Delsarte–Yudin and Cohn–Woo three-point bounds for 31 particles on the sphere S³ with the Gaussian core exp(−2r²)

N = 31 classical particles lie on the unit sphere in ℝ⁴, and r is the chord between two. The energy E sums exp(−2r²) over all 465 pairs, and E₀ is its minimum.

Bounds are rounded outwards (lower ones down, upper ones up). The percentages that pairs and triples leave or close come from the printed bounds, and shares of the slack are rounded so that they add up.

With t = x·y = 1 − r²/2, a pair has f(t) = exp(4t − 4). The zonal polynomials of S³ are P₁ = t, P₂ = (4t² − 1)/3, P₃ = 2t³ − t, P₄ = (16t⁴ − 12t² + 1)/5, P₅ = (16t⁵ − 16t³ + 3t)/3, P₆ = (64t⁶ − 80t⁴ + 24t² − 1)/7, P₇ = 16t⁷ − 24t⁵ + 10t³ − t, … By the addition theorem, each structure factor S_k = 1 + (2/31) Σ_pairs P_k(t) is a sum of squares. For h = Σ c_k P_k,
E = 480.5 c₀ − 15.5 h(1) + Σ_pairs (f − h) + 15.5 Σ_(k≥1) c_k S_k,
so E₀ ≥ 480.5 c₀ − 15.5 h(1) if h ≤ f and c₁, c₂, … ≥ 0.

Where should h touch f? The uniform moments are ⟨t^j⟩ = 0, 1/4, 0, 1/8, 0, 5/64, 0, … If S₁ to S_m vanished, a particle's 30 partners would have Σ t^j = 31⟨t^j⟩ − 1 = −1, 27/4, −1, 23/8, −1, 91/64, −1, … up to j = m. Rule m, the Gauss or Radau quadrature for these sums, puts w partners at each root t of a polynomial. As f's derivatives are nonnegative, its Hermite interpolant there is an h ≤ f. Each has c_k ≥ 0, and proves E₀ ≥ 15.5 Σ w f. The last column is the rule's own 1 + Σ w P_(m+1)(t), which no real configuration can make negative. All entries are calculated from the unrounded t and w.
m | polynomial | t (w) | f(t) | lower bound | S_(m+1)
1 | 30t + 1 | −1/30 (30) | 0.01603 | 7.4 | −9.0
2 | (t + 1)(116t − 23) | −1 (5.8), 0.198 (24.2) | 0.0003355, 0.04048 | 15.2 | −9.2
3 | 104t² + 12t − 23 | −0.531 (14.23), 0.416 (15.77) | 0.002185, 0.09675 | 24.13 | −4.1
4 | (t + 1)(138t² − 22t − 23) | −1 (1.92), −0.336 (15.62), 0.496 (12.46) | 0.0003355, 0.004772, 0.1330 | 26.84 | −3.3
5 | 34t³ + 12t² − 13t − 2 | −0.756 (6.04), −0.143 (13.82), 0.546 (10.15) | 0.0008908, 0.01035, 0.1624 | 27.835 | −0.26
6 | (t + 1)(176t³ + 54t² − 66t − 9) | −1 (0.24), −0.726 (6.22), −0.129 (13.52), 0.548 (10.02) | 0.0003355, 0.001003, 0.01095, 0.1639 | 27.860 | 4.0
At m = 7, 16t⁴ + 160t³ + 48t² − 60t − 9 has a root outside (−1, 1). Rule 6 has S₈ = 3.0, S₉ = −2.0, S₁₀ = 0.69, S₁₁ = 1.0, S₁₂ = 1.1. Imposing S_k ≥ 0 up to k = 22 gives 27.896.

For an explicit h of degree 6, round the nodes to −1, −0.7, −0.7, −0.1, −0.1, 0.5, 0.5 (doubled where h is tangent). Calculated unrounded and shown to 5 decimals, f's divided differences are
order 0: 0.00034, 0.00111, 0.00111, 0.01228, 0.01228, 0.13534, 0.13534
order 1: 0.00259, 0.00446, 0.01861, 0.04911, 0.2051, 0.54134
order 2: 0.0062, 0.02358, 0.05084, 0.25998, 0.56041
order 3: 0.01931, 0.04542, 0.17428, 0.50071
order 4: 0.02901, 0.10738, 0.27203
order 5: 0.05225, 0.1372
order 6: 0.05664
h = 0.00034 + 0.00259(t + 1) + 0.0062(t + 1)(t + 0.7) + 0.01931(t + 1)(t + 0.7)² + 0.02901(t + 1)(t + 0.7)²(t + 0.1) + 0.05225(t + 1)(t + 0.7)²(t + 0.1)² + 0.05664(t + 1)(t + 0.7)²(t + 0.1)²(t − 0.5)
= 0.01827 + 0.07241t + 0.14231t² + 0.19931t³ + 0.22602t⁴ + 0.17119t⁵ + 0.05664t⁶
= 0.08653 + 0.22557 P₁ + 0.25777 P₂ + 0.18525 P₃ + 0.09276 P₄ + 0.0321 P₅ + 0.00619 P₆.
Here f − h = (t + 1)(t + 0.7)²(t + 0.1)²(t − 0.5)² f⁽⁷⁾(ξ)/5040 ≥ 0, h(1) = 0.8862 and E₀ ≥ 27.84.

Could real particles follow rule 6? Call its shells A, B, C, D. The polynomials ℓ_a = Σ ℓ_ak P_k that are 1 on shell a and 0 on the others are −0.0692 − 0.3385 P₁ − 0.6231 P₂ − 1.3538 P₃, 0.3584 + 0.0488 P₁ + 2.0885 P₂ + 2.3981 P₃, 0.2933 − 0.7958 P₁ − 2.5081 P₂ − 1.419 P₃, 0.4175 + 1.0854 P₁ + 1.0427 P₂ + 0.3748 P₃. Sums of their products would be uniform averages, so a pair in shell c, at t, would carry 31 Σ ℓ_ak ℓ_bk P_k(t)/n_k − ℓ_a(1)δ_bc − ℓ_b(1)δ_ac triangles with the other sides a and b, where n_k = 1, 4, 9, 16 counts harmonics. The table uses the unrounded t and ℓ, and takes each triangle on one of its sides.
ab on c | Gram determinant | count
AA on A | −4 | 1.816
AB on A | −2.98 | −3.727
AC on A | −1.274 | 3.373
AD on A | −0.204 | −2.224
BB on A | −2.11 | 7.846
BC on A | −0.731 | −7.889
BD on A | −0.032 | 9.988
CC on A | −0.066 | 15.524
CD on A | −0.176 | 2.513
DD on A | −1.201 | −0.254
BB on B | −1.348 | −0.705
BC on B | −0.207 | 1.496
BD on B | 0.223 | 4.126
CC on B | 0.416 | 6.961
CD on B | 0.258 | 5.367
DD on B | −0.564 | 0.147
CC on C | 0.946 | 4.634
CD on C | 0.685 | 4.412
DD on C | 0.306 | 3.099
DD on D | 0.428 | 4.757
The count is negative for AB on A, AD on A, BC on A, DD on A and BB on B. The count is positive, although a negative determinant forbids the triangle, for AA on A, AC on A, BB on A, BD on A, CC on A, CD on A, BC on B and DD on B.

For three distinct particles x, y, z let u = x·y, v = x·z, p = y·z − uv and q = (1 − u²)(1 − v²). The zonal polynomials of the azimuths about x become Q₀ = 1, Q₁ = p, Q₂ = (3p² − q)/2, Q₃ = (5p³ − 3pq)/2, Q₄ = (35p⁴ − 30p²q + 3q²)/8, Q₅ = (63p⁵ − 70p³q + 15pq²)/8, … Averaged over triples, M_k[i, j] = 29⟨u^i v^j Q_k⟩ + ⟨u^(i+j) (1 − u²)^k⟩ is positive semidefinite, by the same addition theorem, and the Gram determinant requires q ≥ p². A semidefinite program adds this up to total degree D, and interval arithmetic verifies its bound.
D | moments | nearest shells t (w) with w > 0.06, uncertified | lower bound | seconds
12 | 101 | −0.79 (4.7), −0.44 (3.6), −0.18 (5.1), −0.03 (6.9), 0.55 (9.7) | 27.900 | 0.8
14 | 146 | …, −0.5 (2), −0.25 (6.4), −0.02 (7.2), 0.49 (1.9), 0.56 (7.9) | 27.916 | 2.1
16 | 203 | −0.78 (4.8), −0.4 (4), −0.13 (9.2), 0.09 (2.5), 0.55 (9.6) | 27.9297 | 7.9
At D = 14 and 16 the partners aren't all resolved into sharp shells. Each t is a group's mean, and the rms spread about the means is 0.03 and 0.05.

The best of 1000 numerical descents has, numerically, 16 kinds of site, with t from −0.919 to 0.666. Its verified energy gives 27.9297 ≤ E₀ ≤ 28.0263. Random positions average 41.56, so the correlation energy (the amount that the upper bound saves) is 13.53. Pairs alone leave 0.96% of the correlation energy. Triples close 3.1% of that at D = 12, 15.3% at D = 14 and 25.9% at D = 16, leaving 0.71%.

At D = 16 the gain over pairs (uncertified) falls to 18% without M₁, 64% without M₂, 60% without M₃, 76% without M₄ and 70% without M₅. It stays above 95% without any one of q ≥ p² and M₀. These tests don't cover the other constraints. S₁ to S₁₀ are 0, 0, 0, 0.00047, 0, 0.39, 3.7, 1.5, 0.11, 0.44 in the relaxed optimum (where 0 means under 10⁻⁴) and 2.0×10⁻⁶, 0.00032, 0.00066, 0.0036, 0.044, 0.74, 3.3, 1.3, 0.28, 0.58 in the trial. On the trial, the certificate's slack comes from penalized triangles (32%), M₄ (17%), M₅ (15%), M₂ (12%), M₃ (11%), M₁ (8%) and smaller terms (5%).